Sharing the kinetic energy among the terms of the potential −0.5/√r + r + r^(3/2) in four dimensions

In the continuum in four dimensions, H = −∇² + V(r) (ħ = 1, mass ½), with V(r) = −0.5/√r + r + r^(3/2). Bound the lowest level E for ℓ = 0, ℓ = 2 and ℓ = 4 by splitting H into three one-term problems. Errors, in brackets, are relative to the kinetic energy.

Bounds are rounded outwards (lower ones down, upper ones up), and the scaled levels ε are rounded down. Errors come from the printed numbers.

Give each term a share x of T = −∇². The lowest level of a sum is at least the sum of the lowest levels, which by scaling are 0.5^(4/3) ε/x^(1/3) for −0.5/√r, x^(1/3) ε for r and x^(3/7) ε for r^(3/2). Each ε is the level for coefficients of unit size. It depends on λ, where the centrifugal term is (λ² − ¼)/r². Validated node counts bound ε from below. The best shares make ⟨T⟩ equal in the pieces' own ground states. Next, λ²/r² can have its own shares y, so that a piece's kinetic part is proportional to x(−d²/dr² − 1/(4r²)) + yλ²/r², and its own λ is λ√(y/x). The best y make the pieces agree on ⟨1/r²⟩ too. Moments are uncertified, as is a piece's slack, which is its energy in the true state minus its lowest level. Errors are measured from the middle of the true level's interval.

For ℓ = 0, λ = 1, and the true level has 4.4698429 < E < 4.4698430, ⟨T⟩ ≈ 1.99 and ⟨1/r²⟩ ≈ 1.05. With ε = −0.34284, 2.87209 and 3.49335, equal shares give −0.196 + 1.991 + 2.182, or E ≥ 3.97 (25%), and ⟨T⟩ ≈ 0.196, 1.99 and 2.80. Shares 0.0587, 0.334 and 0.6073 give −0.35008 + 1.99272 + 2.82108, or E ≥ 4.4637 (0.31%), with ⟨T⟩ ≈ 1.99, 1.99 and 1.99, and ⟨1/r²⟩ ≈ 1.22, 1.06 and 1.02. With both kinds of share:
term | x | y | own λ | ε | level | ⟨1/r²⟩ | share of slack
−0.5/√r | 0.037 | 0.0774 | 1.4463 | −0.291551 | −0.347222 | 1.05 | 71%
r | 0.33 | 0.341 | 1.0165 | 2.8889 | 1.996352 | 1.05 | 11%
r^(3/2) | 0.633 | 0.5816 | 0.95854 | 3.4294 | 2.819067 | 1.05 | 18%
This sums to E ≥ 4.4681 (0.088%), so y removes 72% of the error. The radial function exp(−½(r/b)²) has ⟨H⟩ ≈ 2/b² − 0.459531/√b + 1.32934b + 1.60836b^(3/2). At b = 1 that is 2.00000 − 0.45953 + 1.32934 + 1.60836, so E ≤ 4.4782 (0.42%). The radial function exp(−½(r/b)^1.8) has ⟨H⟩ ≈ 1.6131315/b² − 0.4383174/√b + 1.4754253b + 1.8885972b^(3/2). At b = 0.9 that is 1.9915204 − 0.4620271 + 1.3278828 + 1.6125126, so E ≤ 4.469889 (0.0023%).

For ℓ = 2, λ = 3, and the true level has 8.264570 < E < 8.264571, ⟨T⟩ ≈ 3.45 and ⟨1/r²⟩ ≈ 0.294. With ε = −0.200595, 4.65816 and 6.4089, equal shares give −0.115 + 3.230 + 4.002, or E ≥ 7.11 (33%), and ⟨T⟩ ≈ 0.115, 3.23 and 5.15. Shares 0.026, 0.302 and 0.672 give −0.26871 + 3.12524 + 5.40504, or E ≥ 8.2615 (0.089%), with ⟨T⟩ ≈ 3.45, 3.45 and 3.45, and ⟨1/r²⟩ ≈ 0.317, 0.297 and 0.292. With both kinds of share:
term | x | y | own λ | ε | level | ⟨1/r²⟩
−0.5/√r | 0.014 | 0.0295 | 4.3548 | −0.162256 | −0.267168 | 0.294
r | 0.28 | 0.308 | 3.1464 | 4.77484 | 3.123764 | 0.294
r^(3/2) | 0.706 | 0.6625 | 2.9061 | 6.27776 | 5.407627 | 0.294
This sums to E ≥ 8.26422 (0.010%), so y removes 89% of the error. The radial function r² exp(−½(r/b)^1.8) has ⟨H⟩ ≈ 3.017457/b² − 0.344688/√b + 2.227971b + 3.413802b^(3/2). At b = 0.935 that is 3.451579 − 0.356468 + 2.083153 + 3.086425, so E ≤ 8.26469 (0.0035%).

For ℓ = 4, λ = 5, and the true level has 11.628900 < E < 11.628901, ⟨T⟩ ≈ 4.78 and ⟨1/r²⟩ ≈ 0.162. With ε = −0.149577, 6.14867 and 9.1124, equal shares give −0.086 + 4.263 + 5.691, or E ≥ 9.86 (37%), and ⟨T⟩ ≈ 0.0856, 4.26 and 7.32. Shares 0.0163, 0.281 and 0.7027 give −0.23411 + 4.02732 + 7.83362, or E ≥ 11.6268 (0.044%), with ⟨T⟩ ≈ 4.79, 4.78 and 4.78, and ⟨1/r²⟩ ≈ 0.171, 0.163 and 0.161. With both kinds of share:
term | x | y | own λ | ε | level | ⟨1/r²⟩
−0.5/√r | 0.008 | 0.0178 | 7.4582 | −0.117418 | −0.232987 | 0.161
r | 0.26 | 0.285 | 5.2349 | 6.31159 | 4.028375 | 0.162
r^(3/2) | 0.732 | 0.6972 | 4.8797 | 8.95394 | 7.833349 | 0.162
This sums to E ≥ 11.62873 (0.0036%), so y removes 92% of the error. The radial function r⁴ exp(−½(r/b)^1.8) has ⟨H⟩ ≈ 4.342051/b² − 0.303482/√b + 2.816529b + 4.80999b^(3/2). At b = 0.953 that is 4.780894 − 0.310875 + 2.684152 + 4.474902, so E ≤ 11.62908 (0.0038%).